Temple and Schur bounds for Ni₃Cr₃ as a Möbius ladder with 3 rungs

Sites 1, 3, 5 are Ni²⁺ (s = 1); sites 2, 4, 6 are Cr³⁺ (s = 3/2). H = Σ J Sᵢ·Sⱼ over 9 bonds (model values, cm⁻¹):
J = 20 on 2–5
J = 18 on 1–4
J = 16 on 3–6
J = 12 on 1–2, 1–6, 2–3, 3–4, 4–5, 5–6
Bound E(S), the lowest energy of total spin S, and find the ground state's spin.

Bounds are rounded outwards (lower ones down, upper ones up), and the squared elements w and the terms of Schur's sum are rounded up. Errors and differences come from the printed numbers.

With S(…) summing spins, H is H₀ = 12 S(1,3,5)·S(2,4,6) plus V = 6 S₁·S₄ + 8 S₂·S₅ + 4 S₃·S₆. If S(1,5), S(1,3,5), S(2,6) and S(2,4,6) have spins a, b, c and d, H₀ has Kambe's levels ε = −6 b(b+1) − 6 d(d+1) + 6 S(S+1). Piece by piece,
  6 S₁·S₄ ≥ −6×1×(3/2 + 1) = −15
  8 S₂·S₅ ≥ −8×1×(3/2 + 1) = −20
  4 S₃·S₆ ≥ −4×1×(3/2 + 1) = −10
So V ≥ −15 − 20 − 10 = −45.

By Weyl, a sector's nth level is at least its nth ε − 45; ρ is this bound for n = 2. Its first Kambe state has ⟨H⟩ = η ≥ E, where each bond of V adds J × projection factors × the dot product of the groups it joins. V's squared elements w to other states follow from 6j symbols, and only nonzero ones are listed. Temple gives E ≥ η − Σw/(ρ − η) if η < ρ. The Schur complement gives E ≥ L if L < ρ and Σ w/(ε − 45 − L) ≤ η − L.

S = 3/2, 63 multiplets: (a, b, c, d) = (2, 3, 3, 9/2) at ε = −198, (2, 3, 2, 7/2) at −144, (2, 3, 3, 7/2) at −144, (1, 2, 2, 7/2) at −108, …
  η = −198 + 6×(1/3)×(1/3)×(−33/2) + 8×(1/3)×(1/3)×(−33/2) + 4×(1/3)×(1/3)×(−33/2) = −231, and ρ = −189.
  To (2, 3, 2, 7/2) at −144: w = (8 − 4)²×5/48 < 1.667
  To (1, 2, 2, 7/2) at −108: w = 8²×15/32 = 30
  To (1, 2, 3, 7/2) at −108: w = (2×6 + 8)²×5/32 = 62.5
  To (2, 2, 2, 7/2) at −108: w = (8 + 2×4)²×5/32 = 40
  To (2, 2, 3, 7/2) at −108: w = (2×6 − 8 + 2×4)²×5/96 = 7.5
  Temple: E ≥ −231 − 141.667/42 ≥ −234.38.
  Schur: L = −232.8 works, as 1.667/43.8 + 30/79.8 + 62.5/79.8 + 40/79.8 + 7.5/79.8 ≤ 0.039 + 0.376 + 0.784 + 0.502 + 0.094 = 1.795 ≤ 1.8.

S = 5/2, 66 multiplets: (a, b, c, d) = (2, 3, 3, 9/2) at ε = −168, (1, 2, 3, 9/2) at −132, (2, 2, 3, 9/2) at −132, (2, 3, 2, 7/2) at −114, …
  η = −168 + 6×(1/3)×(1/3)×(−14) + 8×(1/3)×(1/3)×(−14) + 4×(1/3)×(1/3)×(−14) = −196, and ρ = −177.
  To (1, 2, 3, 9/2) at −132: w = (6 − 8)²×55/216 < 1.019
  To (2, 2, 3, 9/2) at −132: w = (6 + 8 − 2×4)²×55/648 < 3.056
  To (2, 3, 2, 7/2) at −114: w = (8 − 4)²×55/216 < 4.075
  To (1, 2, 2, 7/2) at −78: w = 8²×55/144 < 24.45
  To (1, 2, 3, 7/2) at −78: w = (2×6 + 8)²×55/432 < 50.93
  To (2, 2, 2, 7/2) at −78: w = (8 + 2×4)²×55/432 < 32.6
  To (2, 2, 3, 7/2) at −78: w = (2×6 − 8 + 2×4)²×55/1296 < 6.112
  Temple: E ≥ −196 − 122.242/19 ≥ −202.44.
  Schur: L = −197.83 works, as 1.019/20.83 + 3.056/20.83 + 4.075/38.83 + 24.45/74.83 + 50.93/74.83 + 32.6/74.83 + 6.112/74.83 ≤ 0.049 + 0.147 + 0.105 + 0.327 + 0.681 + 0.436 + 0.082 = 1.827 ≤ 1.83.

S = 1/2, 39 multiplets: (a, b, c, d) = (2, 3, 2, 7/2) at ε = −162, (2, 3, 3, 7/2) at −162, (2, 3, 1, 5/2) at −120, (2, 3, 2, 5/2) at −120, …
  η = −162 + 6×(1/3)×(3/7)×(−27/2) + 8×(2/7)×(1/3)×(−27/2) + 4×(1/3)×(2/7)×(−27/2) = −189. The lowest ε is degenerate, so Weyl's E ≥ −207 stands.

Diagonalization certifies −232.3805 ≤ E(3/2) ≤ −232.3804. Errors from that upper end, relative to η − E ≈ −231 + 232.3804 = 1.3804, with Schur and Ritz keeping the lowest Kambe states exactly:
  Weyl: ≥ −243 (769%)
  Temple: ≥ −234.38 (145%)
  1 state: ≥ −232.8 (30%), ≤ −231 (100%)
  3 states: ≥ −232.78 (29%), ≤ −231.02 (98.6%)
  7 states: ≥ −232.3850 (0.33%), ≤ −232.359 (1.6%)
  10 states: ≥ −232.3850 (0.33%), ≤ −232.359 (1.6%)
  20 states: ≥ −232.3845 (0.30%), ≤ −232.361 (1.4%)
Second-order perturbation theory, −231 − 1.667/54 − 30/90 − 62.5/90 − 40/90 − 7.5/90 ≈ −232.59, is too low by 15% of η − E.

For other spins Weyl gives E(7/2) ≥ −171 from (2, 3, 3, 9/2), E(9/2) ≥ −117 from (2, 3, 3, 9/2), E(11/2) ≥ −51 from (2, 3, 3, 9/2), and no less for the rest. So S = 3/2 is lowest, by between −207 + 232.3804 = 25.3804 and −196 + 232.3805 = 36.3805 cm⁻¹.